Which of these steps are valid? Checking proposed lower bounds for the ⁵P energy of P¹¹⁺

In P¹¹⁺, N = 4 electrons move around a fixed nucleus of charge Z = 15. In atomic units their nonrelativistic Hamiltonian is H = Σ h_i + Σ 1/r_ij, with h = −½∇² − Z/r and the second sum over the 6 pairs. We bound E, the lowest energy with total spin S = 2, orbital angular momentum L = 1 and even parity, in the continuum and not just in a basis set. H conserves those and the z components of S and L, so we fix them all. States and levels of H always mean those of this sector. Working is shown rounded, but the final bounds have been verified in interval arithmetic from the exact integrals. Bounds on E are rounded outwards, and other bounds may be too. Some working uses unrounded values, so its last digits may not match, and a number printed as zero may only be small.

Shells and pairs
The levels of h are −Z²/2n², which is −112.5 for the K shell (1s) and −28.125 for the L shell (2s and 2p). Call everything orthogonal to them external, or X. There h ≥ −Z²/18 = −12.50. All the spins are parallel, so the K shell holds at most one electron. The lowest occupation of the shells is KL³, with a one-electron energy of −(7/8)Z² = −196.875. Its only ⁵P term comes from the configuration 1s 2s 2p². Call it Φ. Here are the hydrogenic pair states, with the mean number of pairs that Φ has in each.
pair | number | ⟨r₁₂⟩ | ⟨1/r₁₂⟩
1s2s ³S | 1 | 0.4174 | 2.819
1s2p ³P° | 2 | 0.3588 | 3.386
2s2p ³P° | 2 | 0.5938 | 1.992
2p² ³P | 1 | 0.4813 | 2.461

The upper bound
Summed over the pairs, the repulsion is 2.819 + 2·3.386 + 2·1.992 + 2.461 = 16.04, so the hydrogenic state has the energy −180.84. With Z − q in place of Z in its orbitals, it has −(7/8)(Z² − q²) + 1.069(Z − q). That is least at q = 0.611, and gives E ≤ −181.16. Hydrogenic orbitals with the separate charges 15 for 1s, 14.3 for 2s and 13.6 for 2p, made orthogonal in order of n, give E ≤ −181.43.

A valid lower bound to start from
Bazley's inequality says that 1/r₁₂ ≥ Π(Π r₁₂ Π)⁻¹Π for any projector Π on pair states. For each pair we may choose Π according to where the other electrons are, since that commutes with everything that acts on the pair. Take Π to project on the KL or LL pair states, whichever makes the number of K electrons 1, and Π = 0 if neither does. The resulting Hamiltonian conserves the occupation of the shells. With one K electron, each pair within the K and L shells keeps a repulsion of 1/⟨r₁₂⟩. All other pairs keep nothing.

Φ keeps a repulsion of 2.396 + 2·2.787 + 2·1.684 + 2.078 = 13.42, which gives an energy of −183.46. Each other occupation that occurs in the sector has a floor under its energy.
occupation | one-electron energy ≥ | lowest term | repulsion kept | floor
KL²X | −181.25 | 1s 2s 2p ⁴P° | 6.87 | −174.38
KLX² | −165.62 | 1s 2s ³S | 2.40 | −163.23
Of the remaining occupations that symmetry doesn't rule out, KX³ has the lowest floor, −150.00.
So −183.46 ≤ E ≤ −181.43. Here, as exercises, are some proposals for other steps that a proof might take. We set them knowing the answers, and any of them may be wrong on purpose. An operator inequality has to hold in every state, so one test function can refute it, but only an argument can confirm it.

Proposal 1
Replace the repulsion by a simpler function, with 1/r₁₂ ≥ 7.9 exp(−2.6r₁₂).
Check: The function exp(2.6r)/r is least at r = 1/2.6, where it is 2.6e = 7.07. That has to be at least 7.9, so the step is false. Summed over the pairs of Φ, the right side has the mean 7.9·2.02 = 16.0, against the 13.4 that Bazley's inequality keeps.

Proposal 2
For ψ = 1s2s ³S, start from Bazley's inequality for a higher power, 1/r₁₂² ≥ |ψ⟩⟨ψ|/⟨r₁₂²⟩, and take the square root of both sides.
Check: The two sides don't commute, but powers between 0 and 1 preserve inequalities between positive operators all the same (Löwner and Heinz). So the step is valid. With ⟨r₁₂²⟩ = 0.200 it keeps 2.24, against 1/⟨r₁₂⟩ = 2.40.

Proposal 3
Turn a pair term into a one-electron term. If there are n 2p electrons, the number of pairs among them is at least n − 1.
Check: There are n(n − 1)/2 pairs. In Φ that is 1, against 1. Completing the square for any real n would need the constant 1.5²/2 = 1.125. But n is a whole number, and n − n(n − 1)/2 is then at most 1, which it reaches at n = 1. So the step is valid.

Proposal 4
Use Onsager's inequality, Σ 1/r_ij ≥ Σ (w∗σ)(r_i) − ½∫σ(w∗σ) − Nw(0)/2 for any charge σ, with w(r) = 1/max(r, 0.19).
Check: This w is at most 1/r. The argument also needs the w-energy of the electrons minus σ to be nonnegative, so the Fourier transform of w must be nonnegative. This w is the potential of a charged sphere, with the transform (4π/k²) sin(0.19k)/(0.19k). That is negative at k = 24, so the argument is false.

Proposal 5
Use a mean field. Let σ be 2/3 of the spherically averaged density of Φ, and U its potential. Since Coulomb energies are positive, Σ 1/r_ij ≥ Σ U(r_i) − ½∫σU.
Check: The whole density has the classical energy J = 26.6. So in Φ the right side has the mean (2·2/3 − 4/9)J = 23.6, and the left side 16.0. So the step is false. The positive quantity includes each electron's energy with itself, which is infinite for a point. Onsager's repair spreads each electron over a sphere of radius a, averages U over it, and subtracts N/2a.

Proposal 6
Bound the repulsion from above by the kinetic energy, so as to control a term of the wrong sign. For triplet pairs such as 1s2p ³P°, use 1/r₁₂ ≤ 0.021(−½∇₁² − ½∇₂²) + 3.3.
Check: In that state the two sides are 3.39 and 6.25. The pair's kinetic energy is that of its centre of mass, which can be as small as we like, plus −∇² in the relative position. A triplet's relative motion has odd angular momentum, at least l = 1. So we need the lowest such level of the hydrogenic operator −0.021∇² − 1/r, which is −1/(16·0.021) = −2.98, to be at least −3.3. The step is valid.

Proposal 7
Let μ and σ² be the mean and variance of H in Φ. Some level lies within σ of μ, so E ≥ μ − σ.
Check: Here μ = −180.84 and σ² = 19.7. The claim is E ≥ −185.28. But the level within σ of μ needn't be the lowest, unless the second level is above μ + σ = −176.40. What we have proved is that H is at least −174.39 on the sector's states orthogonal to Φ, so by the min-max principle its second level is at least that. So the step is valid here. With that floor as β, Temple's inequality E ≥ μ − σ²/(β − μ) gives E ≥ −183.90.